Cluster expansion of a lattice gas on the centred rectangular lattice: how to share the energy among clusters

The infinite centred rectangular lattice consists of the integer points (x, y) with x + y even, with metric R² = x² + 2y². Each site has an occupation n = 0 or 1, and H = Σ V nᵢnⱼ + Σ W nᵢnⱼnₖ + Σ Y nᵢnⱼnₖnₗ − Σ μ nᵢ, counting each pair once, with couplings labelled by symmetry class. W acts on every image of the triangle (0,0), (2,0), (1,1) (2 per site). Y acts on every image of the rhombus (1,−1), (0,0), (2,0), (1,1) (1 per site).

class | R² | example | pairs per site
1 | 3 | (0,0) to (1,1) | 2

Bound the ground-state energy per site, E₀, for (V₁, W, Y, μ) = (3, 1, −1, 13), (10, −1, 1, 8) and (10, −2, 1, 34).

With spatial averages θ = ⟨n⟩, P = ⟨nᵢnⱼ⟩, T = ⟨nᵢnⱼnₖ⟩ and U = ⟨nᵢnⱼnₖnₗ⟩, the energy per site is E = 2V₁P₁ + 2WT + YU − μθ. If a cluster's energy ε averages to E over its symmetry images, then E₀ ≥ min ε. Equal shares divide each coefficient by the number of such terms in the cluster. Optimized shares, from a linear program, move weight between terms that are congruent under the lattice's symmetries. Consistent marginals also allow differences of congruent products that are not in H, which average to zero too. Every bound is checked exactly on all states. The clusters need not be nested, and a site's letter also stands for its value.

sites | cluster | terms in θ, P₁, T, U | states up to symmetry
4 | a (1,−1), b (0,0), c (2,0), d (1,1) | 4, 4, 2, 1 | 9
7 | a (0,0), b (2,0), c (−1,1), d (1,1), e (3,1), f (0,2), g (2,2) | 7, 8, 6, 2 | 48
9 | a (1,−1), b (0,0), c (2,0), d (−1,1), e (1,1), f (3,1), g (0,2), k (2,2), l (1,3) | 9, 12, 8, 4 | 168
12 | a (0,−2), b (2,−2), c (−1,−1), d (1,−1), e (3,−1), f (0,0), g (2,0), k (−1,1), l (1,1), m (3,1), o (0,2), p (2,2) | 12, 16, 12, 5 | 1104

The 4-site cluster can be checked by hand. The table below lists its states up to symmetry, with their sums of the terms in θ, P₁, T, U, and their energies.
For (3, 1, −1, 13), equal shares for (θ, P₁, T, U) are (−13/4, 3/2, 1, −1), which gives ε₁ ≥ −27/4. Adding (1/12)(a + d) − (1/12)(b + c), which averages to 0, gives ε₁′ ≥ −20/3.
For (10, −1, 1, 8), equal shares are (−2, 5, −1, 1), which gives ε₂ ≥ −4.
For (10, −2, 1, 34), equal shares are (−17/2, 5, −2, 1), which gives ε₃ ≥ −35/2. Adding −(1/6)(a + d) + (1/6)(b + c), which averages to 0, gives ε₃′ ≥ −52/3.

abcd | sums of its terms | 4ε₁ | 6ε₁′ | ε₂ | 2ε₃ | 3ε₃′
0000 | 0, 0, 0, 0 | 0 | 0 | 0 | 0 | 0
0001 | 1, 0, 0, 0 | −13 | −19 | −2 | −17 | −26
0010 | 1, 0, 0, 0 | −13 | −20 | −2 | −17 | −25
0011 | 2, 1, 0, 0 | −20 | −30 | 1 | −24 | −36
0110 | 2, 0, 0, 0 | −26 | −40 | −4 | −34 | −50
0111 | 3, 2, 1, 0 | −23 | −35 | 3 | −35 | −52
1001 | 2, 0, 0, 0 | −26 | −38 | −4 | −34 | −52
1011 | 3, 2, 0, 0 | −27 | −40 | 4 | −31 | −47
1111 | 4, 4, 2, 1 | −24 | −36 | 11 | −34 | −51

For (3, 1, −1, 13), take vacancies only where x ≡ 0 mod 3 (3-site cell). Its moments (θ, P₁, T, U) are (2/3, 1/3, 0, 0), so E₀ ≤ −20/3. The table gives a lowest state of each cluster under equal shares, and its lower bounds. Gaps, in brackets, are relative to the ordering energy (a uniformly random configuration’s energy minus this one’s), −77/16 + 20/3 = 89/48. Consistent marginals gain nothing over optimized shares on these clusters.

sites | lowest state | equal | optimized
4 | 1011 | −27/4 (4.5%) | −20/3
7 | 1110111 | −57/7 (80%) | −20/3
9 | 100111001 | −65/9 (30%) | −20/3
12 | 111011110111 | −47/6 (63%) | −20/3

So E₀ = −20/3. On 4 sites equal shares pick 1011, which, averaged over the cluster's symmetries, gives ⟨b⟩ = 1/2 but ⟨a⟩ = 1, although these are congruent.

For (10, −1, 1, 8), take particles only where x ≡ 0 mod 2 (2-site cell). Its moments are (1/2, 0, 0, 0), so E₀ ≤ −4. Gaps, in brackets, are relative to the ordering energy, 13/16 + 4 = 77/16. Consistent marginals gain nothing over optimized shares on these clusters. An entry “same” repeats the bound to its left.

sites | lowest state | equal | optimized
4 | 0110 | −4 | same
7 | 1100011 | −32/7 (12%) | −4
9 | 100111001 | −40/9 (9.2%) | −4
12 | 001110011100 | −4 | same

So E₀ = −4. On 7 sites equal shares pick 1100011, which gives ⟨c⟩ = 0 but ⟨a⟩ = 1.

For (10, −2, 1, 34), take vacancies only where y ≡ 0 mod 3 (3-site cell). Its moments are (2/3, 1/3, 1/3, 0), so E₀ ≤ −52/3. Gaps, in brackets, are relative to the ordering energy, −199/16 + 52/3 = 235/48. Consistent marginals gain nothing over optimized shares on these clusters.

sites | lowest state | equal | optimized
4 | 0111 | −35/2 (3.4%) | −52/3
7 | 1100011 | −136/7 (43%) | −52/3
9 | 100111001 | −170/9 (32%) | −52/3
12 | 111110011111 | −61/3 (61%) | −52/3

So E₀ = −52/3.

The linear programs for the two largest clusters took 0.07 s on 9 sites and 0.5 s on 12 sites.